Boundary terms in a cluster bound for the Hubbard model on a chain with triangles and three sites per cell at n = 1

Spin-½ electrons move on an infinite one-dimensional lattice with sites A, B and C in each cell. Each cell's bonds, with the far end's cell offset in brackets, are of four types:
  α: A–B
  β: B–C
  γ: A–A(1)
  δ: A–B(1), B–A(1)
Coordination numbers are 5 for A, 4 for B, and 1 for C.

  H = −Σ_bonds t T_ij + Σ_sites U d_i,

with T_ij = Σ_σ (c†_iσ c_jσ + h.c.), n_i = n_i↑ + n_i↓ and d_i = n_i↑ n_i↓. Here t = 1 and U = 6. There is n = 1 electron per site, and e is the ground-state energy per site.

Take the cluster A0 B0 C0 A1 B1, with sites numbered 1 to 5 in that order. Sites are named by position, so B1 is site B of cell 1. Which equalities between the means of equivalent operators raise its lower bound on e most, starting from equal weights?

Bounds are rounded outwards (lower ones down, upper ones up). Gaps and percentages come from the printed numbers.

Averaging a ground state over the lattice's symmetries keeps its energy and gives equivalent terms equal means. So if a cluster operator h has the same total coefficient, for each type of term, as one cell of H − μ Σ n_i, then 3e − 3μ = ⟨h⟩, which is at least the lowest level λ of h over all sectors of particle number and Sᶻ. Each bound has its own best μ, and a cluster's means refer to a mixture of the lowest states of h with the right density. The cluster has the bonds α 12 45, β 23, γ 14, δ 15 24. Equal weights give
  h = −0.5(T_12 + T_45) − (T_14 + T_15 + T_23 + T_24) + 3(d_1 + d_2 + d_4 + d_5) + 6 d_3 − μ[0.5(n_1 + n_2 + n_4 + n_5) + n_3],
and e ≥ −0.9147 at μ ≈ 2.46. The largest sector has 100 states. Some of the means that should agree are (uncertified)
  d_2 0.132, d_5 0.110;
  T_12 0.112, T_45 0.053;
  T_15 1.362, T_24 1.080;
  n_1 0.948, n_4 0.983.

Upper bounds come from trial states. Uncorrelated sites, filled at random so as to minimize just the on-site terms, have energy 0. A Hartree–Fock state (local spins up to 0.47, a net spin of 0.11 per site) gives e ≤ −0.4259. Matrix-product states of bond dimension 16, 40 and 100 give e ≤ −0.5049, −0.5153 and −0.5180. A gap is the distance from a lower bound to −0.5180, relative to the energy 0.5180 gained over the uncorrelated sites.

If operators F and G are equivalent in the lattice, a multiple of F − G may be added to h, and the best one forces ⟨F⟩ = ⟨G⟩. We write S_i for the spin at i, X_ij = Σ_σ (c†_iσ c_jσ + h.c.) n_i,−σ, Y_ij = Σ_σ (c†_iσ c_jσ + h.c.)(n_i,−σ − n_j,−σ)² and S_ij = ½ c†_i σ c_j + h.c. (σ being the Pauli matrices). For the five types of operator whose means disagree most, among simple ones on up to three orbitals, imposing just the most violated relation gives
  n_4 T_15 − n_1 T_24, with mean 0.320: e ≥ −0.9082;
  Y_15 − Y_24, with mean 0.313: e ≥ −0.9051;
  n_2 T_15 − n_5 T_24, with mean 0.296: e ≥ −0.9087;
  T_15 − T_24, with mean 0.282: e ≥ −0.9074;
  n_5 S_2·S_4 − n_2 S_1·S_5, with mean 0.146: e ≥ −0.9047.
Each step below makes such trials and keeps the best, reoptimizing all coefficients. An arrow is a translation, and ~ another symmetry.
step | F | G | their sites | ⟨F⟩, ⟨G⟩ before | both after | lower bound | its rise as a share of the starting gap
1 | n_5 S_2·S_4 | n_2 S_1·S_5 | B1 B0 A1 ~ B0 A0 B1 | −0.316, −0.462 | −0.388 | −0.9047 | 2.5%
2 | Y_15 | Y_24 | A0 B1 ~ B0 A1 | 1.193, 0.987 | 1.047 | −0.9000 | 1.2%
3 | n_5 T_24 | n_2 T_15 | B1 B0 A1 ~ B0 A0 B1 | 1.273, 1.205 | 1.229 | −0.8986 | 0.4%
4 | n_1 d_2 | n_4 d_5 | A0 B0 → A1 B1 | 0.121, 0.084 | 0.102 | −0.8914 | 1.8%
5 | X_51 | X_24 | B1 A0 ~ B0 A1 | 0.727, 0.645 | 0.690 | −0.8862 | 1.3%
6 | n_4 n_5 | n_1 n_2 | A1 B1 → A0 B0 | 0.995, 0.926 | 0.965 | −0.8834 | 0.7%
7 | n_4 T_15 | n_1 T_24 | A1 A0 B1 ~ A0 B0 A1 | 1.173, 1.139 | 1.156 | −0.8828 | 0.2%
8 | n_1 n_5 | n_2 n_4 | A0 B1 ~ B0 A1 | 0.853, 0.835 | 0.842 | −0.8820 | 0.2%
9 | Y_45 | Y_12 | A1 B1 → A0 B0 | 0.049, 0.024 | 0.036 | −0.8816 | 0.1%
10 | S_4·S_12 | S_1·S_45 | A1 A0 B0 ~ A0 A1 B1 | −0.232, −0.250 | −0.241 | −0.8813 | 0.1%
11 | n_4 d_2 | n_1 d_5 | A1 B0 ~ A0 B1 | 0.040, 0.026 | 0.034 | −0.8783 | 0.8%
12 | n_4 S_1·S_5 | n_1 S_2·S_4 | A1 A0 B1 ~ A0 B0 A1 | −0.354, −0.364 | −0.362 | −0.8780 | 0.1%

At step 4 the largest mismatch, 0.047 between d_2 T_14 and d_5 T_14, would have gained 0.0030, against 0.0072 for the one kept. Steps 1, 2, 3, 4, 5, 6, 7, 8, 9, 10, 11 and 12 bring in operators that h did not contain. Rounded to three decimals, the final certificate, at μ = 3.342, adds to h
  0.102(n_5 S_2·S_4 − n_2 S_1·S_5) + 0.409(Y_15 − Y_24) + 0.024(n_5 T_24 − n_2 T_15) + 1.4(n_1 d_2 − n_4 d_5) − 0.147(X_51 − X_24) + 0.642(n_4 n_5 − n_1 n_2) + 0.144(n_4 T_15 − n_1 T_24) + 0.727(n_1 n_5 − n_2 n_4) + 0.083(Y_45 − Y_12) + 0.279(S_4·S_12 − S_1·S_45) + 1.326(n_4 d_2 − n_1 d_5) + 0.175(n_4 S_1·S_5 − n_1 S_2·S_4).
With 0, 1, 2, … electrons the lowest levels are about 0.00, −4.12, −8.12, −11.00, −12.659, −12.660, −12.660, −11.59, −9.80, −6.89, −2.05. The proved minimum gives e ≥ [−12.6603 + 3.342 × 3]/3 = −0.8781. A separate certificate, not shown, has less rounded coefficients, and its own minimum over all particle numbers gives −0.8780.

Optimizing the weights of H's terms imposes 6 relations and gives −0.8808. Whole families, with P_ij = c†_i↑ c†_i↓ c_j↓ c_j↑ + h.c. and R_kij = c†_k↑ c†_k↓ (c_i↓ c_j↑ + c_j↓ c_i↑) + h.c., add to that:
family | more relations | lower bound | share of that gap closed
+ n_i d_j | 6 | −0.8780 | 0.8%
+ n_i n_j | 2 | −0.8782 | 0.7%
+ d_k S_i·S_j | 6 | −0.8782 | 0.7%
+ n_k S_i·S_j | 6 | −0.8785 | 0.6%
+ P_ij | 2 | −0.8786 | 0.6%
+ X_ij | 6 | −0.8787 | 0.6%
+ n_k n_i n_j | 2 | −0.8787 | 0.6%
+ n_k T_ij | 6 | −0.8788 | 0.6%
+ S_i·S_j | 2 | −0.8788 | 0.6%
+ S_k·S_ij | 6 | −0.8789 | 0.5%
+ R_kij | 6 | −0.8789 | 0.5%
+ d_k T_ij | 6 | −0.8797 | 0.3%
+ Y_ij | 2 | −0.8800 | 0.2%
+ d_i d_j | 2 | −0.8803 | 0.1%
+ the families on up to two orbitals together | 22 | −0.8774 | 0.9%
+ the families on up to three orbitals together | 60 | −0.8771 | 1.0%
The first eight families' largest mismatches at the optimized weights are n_4 d_2 0.034 against n_1 d_5 0.023; n_2 n_4 0.840 against n_1 n_5 0.825; d_5 S_1·S_4 −0.004 against d_2 S_1·S_4 −0.012; n_2 S_1·S_5 −0.366 against n_5 S_2·S_4 −0.404; P_15 0.149 against P_24 0.136; X_51 0.715 against X_24 0.699; n_1 n_2 n_4 0.690 against n_1 n_4 n_5 0.665; n_5 T_12 0.206 against n_2 T_45 0.185.
The last row took 0.4 s from a warm start, and the twelve chosen relations reach 98% of its gain over their starting point.

The gap 0.3591 of the best bound splits among the terms of H by the difference of their uncertified means:
term | coefficient per site | mean in the bound | in the best trial state | part of the gap
d_i on A | 2 | 0.1098 | 0.0739 | −0.072
d_i on B | 2 | 0.1256 | 0.0890 | −0.073
d_i on C | 2 | 0.0406 | 0.0529 | 0.025
T_ij on α bonds | −1/3 | 0.0834 | 0.2832 | −0.067
T_ij on β bonds | −1/3 | 0.6937 | 1.0365 | −0.114
T_ij on γ bonds | −1/3 | 0.9735 | 0.6607 | 0.104
T_ij on δ bonds | −2/3 | 1.2686 | 0.4340 | 0.556

Result: −0.8771 ≤ e ≤ −0.5180, a gap of 69%. The lower bound comes from adding the families on up to three orbitals together, by a separate certificate that is not shown. The best mean-field energy found, −0.4259, is too high by 0.0921 to 0.4512.